Ten s and d bosons between the U(5) and SU(3) limits: the lowest L = 6 level

In the interacting boson model of a nucleus, ten bosons occupy one s and five d states. With n_d the number of d bosons, d̃_m = (−1)^m d_(−m) and T_k = [d† × d̃] coupled to rank k,
H = 80 n_d − Q·Q, Q = d†s + s†d̃ − (√7/2) T₂,
in units of the quadrupole strength. Bound E, the lowest energy with angular momentum L = 6.

After allowing for any numerical error, bounds are rounded outwards (lower ones down, upper ones up), and gaps come from the printed numbers. In the pair matrices, diagonal elements are rounded down, and the others away from zero.

Q is a generator of SU(3), and Q·Q = C/2 − 3L(L + 1)/8, with the Casimir C = λ² + μ² + λμ + 3λ + 3μ. So at L = 6, H = f − 0.5 C, with f = 80 n_d + 15.75, and E is at least the sum of the parts' minima. This L needs n_d ≥ 3, so f ≥ 255.75. With C ≤ 20·23 (at λ = 20, μ = 0), E ≥ 255.75 − 230 ≥ 25.75.

H is also a sum over 45 pairs, once one-body terms are shared among 9 partners. On the pair states (s², d²) of spin 0, (sd, d²) of spin 2 and d² of spin 4, the pair Hamiltonian, rounded so that its lowest eigenvalues can only fall, is [−1.1112, −4.4722; −4.4722, 13.6666], [6.0277, 3.7417; 3.7417, 17.9166] and 16.1666, with lowest eigenvalues ≥ −2.3593, 4.9481 and 16.1666. So E ≥ 45·(−2.3593) ≥ −106.17. Fixing ⟨L·L⟩ = 42 gives 5.07.

Squares of one-body operators can't be negative, so they can be subtracted from H first, as can any multiple of L·L − 42, which vanishes in this sector. The best choice, rounded, is O₁†·O₁ + 1.75 (L·L − 42), with O₁ = −0.3 d†s + 2.2 s†d̃. The pair matrices become [0.4222, −1.5206; −1.5206, 32.8911], [0.9766, 3.7417; 3.7417, 26.6411] and 0.3911, with lowest eigenvalues ≥ 0.3511, 0.4422 and 0.3911. So E ≥ 45·0.3511 ≥ 15.79. Unrounded, the bound is 16.14. Reoptimized, it falls to 5.07 without the squares of rank 2, while any other one kind can be left out to these digits.

The lowest L = 6 states of the three symmetry limits, and diagonalization (122 states), give upper bounds. The relaxations' moments are uncertified.
source | bound on E | ⟨n_d⟩ | ⟨n_d²⟩ | ⟨Q·Q⟩
U(5) vibrator | ≤ 151.76 | 3.00 | 9.00 | 88.25
O(6) γ-soft rotor | ≤ 249.12 | 4.91 | 26.18 | 143.61
SU(3) rotor | ≤ 320.49 | 6.68 | 46.75 | 214.25
diagonalization | ≤ 134.90 | 3.25 | 10.90 | 124.85
with squares (30 ms) | ≥ 16.14 | 1.03 | 10.27 | 66.03
pairs and L·L (20 ms) | ≥ 5.07 | 1.29 | 12.92 | 98.32
So 25.75 ≤ E ≤ 134.90, with the lower bound from the separate Casimirs. Relative to the quadrupole energy 124.85, the gaps are 87% for the separate Casimirs, 104% for pairs with ⟨L·L⟩ fixed and 95% with squares. Those last two fix only the mean of L·L, and mixing 1/10 of the true L = 20 level into the L = 0 one meets that at the energy (1/10)·727.50 + (9/10)·(−57.13) ≈ 21.33, which no positivity condition could exclude.

Two lower bounds and the upper bound, for even L up to 8:
L | Casimirs | with squares | E ≤
0 | −230.00 | −57.20 | −57.13
2 | −147.75 | −46.85 | 3.82
4 | −62.50 | −22.40 | 67.51
6 | 25.75 | 16.14 | 134.90
8 | 117.00 | 69.62 | 206.43
E(2) − E(0) lies between 10.28 and 61.02, and the ratio [E(4) − E(0)]/[E(2) − E(0)] between 0.56 and 12.13.